A one-dimensional complex A₃BC with contact forces

The real line holds three bosons A of mass 1 and charge −1, one particle B of mass 1 and charge 1 and one particle C of mass 2 and charge 6. H = Σpᵢ²/2mᵢ + Σgᵢⱼδ(xᵢ − xⱼ) over ten pairs (ħ = 1), with the charges' products g(AA) = 1, g(AB) = −1, g(AC) = −6 and g(BC) = 6. Is A₃BC stable, and where is the bottom E of its spectrum?

Decimal bounds are rounded outwards (lower ones down, upper ones up). Percentages come from the printed bounds.

A pair of reduced mass μ has the cusp exp(−κ|x|), with κ = −μg: κ(AA) = −1 × 1/2 = −1/2, κ(AB) = 1 × 1/2 = 1/2, κ(AC) = 6 × 2/3 = 4 and κ(BC) = −6 × 2/3 = −4. So AB is bound at −½ × 1/2 × 1 = −1/4 and AC is bound at −½ × 4 × 6 = −12.

Hall–Post: the internal kinetic energy is the sum of the pairs' relative ones with weights (mᵢ + mⱼ)/6, and each weight divides that pair's energy. Dropping the AA and BC repulsion leaves E ≥ −3 × (1/4)/(1/3) − 3 × 12/(1/2) = −297/4 = −74.2500.

Barta: E is at least the least Hψ/ψ of any positive ψ. The product ψ of the ten cusps cancels every δ, and decays in each gap at the rate a = Σκ of the pairs spanning it. With vᵢ = −∂ᵢ ln ψ/mᵢ, the ten orderings up to reflection have
ordering | a | v | Hψ/ψ = −Σ½mv²
AAABC | 7/2, 8, 27/2, 8 | −7/2, −9/2, −11/2, 11/2, 4 | −125/2
AAACB | 7/2, 8, 27/2, −5/2 | −7/2, −9/2, −11/2, 8, −5/2 | −197/2
AABAC | 7/2, 8, 7/2, 8 | −7/2, −9/2, 9/2, −9/2, 4 | −105/2
AABCA | 7/2, 8, 7/2, 7/2 | −7/2, −9/2, 9/2, 0, 7/2 | −65/2
AACAB | 7/2, 8, 0, −5/2 | −7/2, −9/2, 4, 5/2, −5/2 | −77/2
AACBA | 7/2, 8, 0, 7/2 | −7/2, −9/2, 4, −7/2, 7/2 | −89/2
ABAAC | 7/2, 0, 7/2, 8 | −7/2, 7/2, −7/2, −9/2, 4 | −89/2
ABACA | 7/2, 0, 7/2, 7/2 | −7/2, 7/2, −7/2, 0, 7/2 | −49/2
ACAAB | 7/2, 7/2, 0, −5/2 | −7/2, 0, 7/2, 5/2, −5/2 | −37/2
BAAAC | −5/2, 0, 7/2, 8 | 5/2, −5/2, −7/2, −9/2, 4 | −77/2
The least value, in AAACB, proves E ≥ −197/2 = −98.5000. The rate between B and A₃C is −5/2, so ψ is not normalizable and is no trial state.

The v need not be a gradient. Squaring ∂ᵢ + mᵢvᵢ proves E ≥ −max Σ½mv² whenever the separation speeds of two neighbours, before and after their exchange, add up to at least −2g: −2 for AA, 2 for AB, 12 for AC and −12 for BC. The optimum rounds to this, with v reversed and negated in mirror images.
ordering | v | Σ½mv²
AAABC | −2.11, −2.29, −2.88, 6.37, 0.45 | 29.48625
AAACB | −1.89, −2.89, −3.89, 4.34, 0 | 32.36375
AABAC | −2.45, −3.18, 3.02, −3.97, 3.3 | 31.3881
AABCA | −3.02, −3.89, 4.7, −0.87, 3.96 | 31.76895
AACAB | −3.55, −4.55, 1.45, 5.22, 0 | 32.3792
AACBA | −2.72, −3.68, 2.92, −3.33, 3.91 | 32.1853
ABAAC | −2.72, 1.24, −2.84, −3.8, 4.05 | 32.1233
ABACA | −3.7, 1.88, −4.65, 0.76, 4.93 | 32.1535
ACAAB | −5.22, −1.45, 4.55, 3.55, 0 | 32.3792
BAAAC | 0, −1.89, −2.89, −3.89, 4.34 | 32.36375
In ACAAB, for instance, AC has 3.77 + 8.23 = 12 with CAAAB, CA has 6 + 6 = 12 with AACAB, AA has 2 × (−1) = −2 and AB has −3.55 + 5.58 = 2.03 with ACABA. Hence E ≥ −32.3792.

For an upper bound, let the rate in a gap depend freely on the two groups that it separates: a = 3.8 for A–A₂BC, 0.01 for B–A₃C, 10.5 for C–A₃B, 7.5 for A₂–ABC, 3.8 for AB–A₂C, 7.4 for AC–A₂B and 10.6 for BC–A₃.
ordering | probability, rounded to sum to 1 | v | Σ½mv² | contacts Σga
AAABC | 0.0001 | −3.8, −3.7, −3.1, 0.1, 5.25 | 46.44 | 3.8 + 7.5 − 10.6 + 63 = 63.7
AAACB | 0.1305 | −3.8, −3.7, −3.1, 5.295, 0.01 | 46.91 | 3.8 + 7.5 − 63.6 + 0.06 = −52.24
AABAC | 0.0002 | −3.8, −3.7, 0.1, −3.1, 5.25 | 46.44 | 3.8 − 7.5 − 7.4 − 63 = −74.1
AABCA | 0.0005 | −3.8, −3.7, 0.1, 1.8, 3.8 | 24.53 | 3.8 − 7.5 + 44.4 − 22.8 = 17.9
AACAB | 0.3640 | −3.8, −3.7, 1.85, 3.79, 0.01 | 24.67 | 3.8 − 45 − 22.8 − 0.01 = −64.01
AACBA | 0.0010 | −3.8, −3.7, 1.85, 0, 3.8 | 24.71 | 3.8 − 45 + 22.8 − 3.8 = −22.2
ABAAC | 0.0003 | −3.8, 0, −3.6, −3.1, 5.25 | 46.07 | −3.8 − 3.8 + 7.4 − 63 = −63.2
ABACA | 0.0010 | −3.8, 0, −3.6, 1.8, 3.8 | 24.16 | −3.8 − 3.8 − 44.4 − 22.8 = −74.8
ACAAB | 0.3689 | −3.8, −1.8, 3.6, 3.79, 0.01 | 24.12 | −22.8 − 44.4 + 3.8 − 0.01 = −63.41
BAAAC | 0.1335 | −0.01, −3.79, −3.6, −3.1, 5.25 | 46.03 | −0.01 + 3.8 + 7.4 − 63 = −51.81
The unrounded entries give E ≤ −30.3048, and sums of 3, 8 and 24 such functions, with identical particles told apart and then symmetrized, give −30.7324, −30.9173 and −30.9814 (3.4 s).

Against E ≤ −30.9814, relative gaps are 140% for Hall–Post, 218% for Barta and 4.5% for the unrounded v, whose bound is −32.3734 (30 ms). Dropping the AA repulsion lowers that to −37.897. Dropping the BC repulsion lowers that to −34.532.

The same bound on the fragments gives thresholds of at least −32.3734 for B + A₃C, at least −23.0872 for AB + A₂C, at least −22.8372 for A + A₂BC, at least −12.4445 for AC + A₂B, at least −12.0001 for A₂ + ABC, at least −0.5736 for C + A₃B and 0 for BC + A₃. The upper bound is not below the value for B + A₃C, so stability is left open.